Stability against breakup of charges (−2, +2, +1, −1) of masses (10, 5, 5, 1)

Four point charges move in continuous three-dimensional space, with H = Σ pᵢ²/2mᵢ + Σᵢ<ⱼ qᵢqⱼ/rᵢⱼ and ħ = 1. Particles 1 to 4 have charges −2, +2, +1, −1 and masses 10, 5, 5, 1. E is the bottom of the spectrum, at zero total momentum. Labels such as 12 name groups of particles. Is there a bound state, and by how much?

All bounds are rounded outwards (lower ones down, upper ones up). Percentages come from the printed numbers and, except the first trial function's, are rounded down.

By the HVZ theorem the continuum starts at the lowest breakup into two fragments. A trial energy proves binding only against lower bounds on those. A fragment with no attraction counts as 0, and a pair with attraction −g/r and ν = 1/mᵢ + 1/mⱼ has −g²/(2ν). Triples are bounded below by a verified local energy (Barta) or by their pairs. Upper bounds come from Gaussians or from their own breakups. Rounded outwards:
12: g = 4, ν = 0.3, energy [−26.666667, −26.666666]
13: g = 2, ν = 0.3, energy [−6.666667, −6.666666]
24: g = 2, ν = 1.2, energy [−1.666667, −1.666666]
34: g = 1, ν = 1.2, energy [−0.416667, −0.416666]
123: [−26.713280, −26.666666], not shown to be below its pair 12
124: [−26.714880, −26.666666], not shown to be below its pair 12
134: [−6.676800, −6.666666], not shown to be below its pair 13
234: [−1.669060, −1.666666], not shown to be below its pair 24

The breakups are:
fragments | their charges | energy
12 + 34 | 0, 0 | [−27.083334, −27.083332]
124 + 3 | −1, +1 | [−26.714880, −26.666666]
123 + 4 | +1, −1 | [−26.713280, −26.666666]
13 + 24 | −1, +1 | [−8.333334, −8.333332]
134 + 2 | −2, +2 | [−6.676800, −6.666666]
234 + 1 | +2, −2 | [−1.669060, −1.666666]
14 + 23 | −3, +3 | 0
The lowest is 12 + 34.

A first trial function is exp(−Σ aᵢⱼrᵢⱼ²), with a₁₂ = 50, a₁₃ = 0.085, a₂₄ = 0.0092, a₃₄ = 0.19 and the rest zero. Its kinetic energy is (3/2)Σaν ≈ (3/2)(50 × 0.3 + 0.085 × 0.3 + 0.0092 × 1.2 + 0.19 × 1.2) ≈ 22.90. Each ⟨1/r⟩ is √(8/(πΩ)), where Ω is the pair's resistance in a network of conductances aᵢⱼ: Ω₁₂ = 0.02000, Ω₁₃ = 10.66, Ω₁₄ = 14.72, Ω₂₃ = 10.68, Ω₂₄ = 14.74, Ω₃₄ = 5.043. The potential energy is −4 × 11.28 − 2 × 0.4888 + 2 × 0.4159 + 2 × 0.4883 − 2 × 0.4156 − 0.7106 ≈ −45.83. The total, about −22.93, is 15% short of −27.083334.

Sums of such Gaussians, with every aᵢⱼ locally optimized as a random search adds terms, under a growing cap on their widths, give in ball arithmetic the upper bounds U. Margins are relative, and rounded down.
Gaussians | U | margin below −27.083334 | seconds
1 | −22.9878 | −15.2% | 0.05
3 | −26.8583 | −0.831% | 0.2
8 | −27.0575 | −0.0954% | 0.6
20 | −27.081903 | −0.00529% | 1.2
60 | −27.083195 | −5.14×10⁻⁴% | 2.5
200 | −27.083285 | −1.81×10⁻⁴% | 9.3

The best U stays 4.7×10⁻⁵ above the fragments' upper bound, with ⟨r₂₄⟩ = 75 in the last trial state. So no binding is found, though these bounds don't exclude it. A separate splitting of H into triples gives E ≥ −27.159, so the binding energy is at most 0.0757.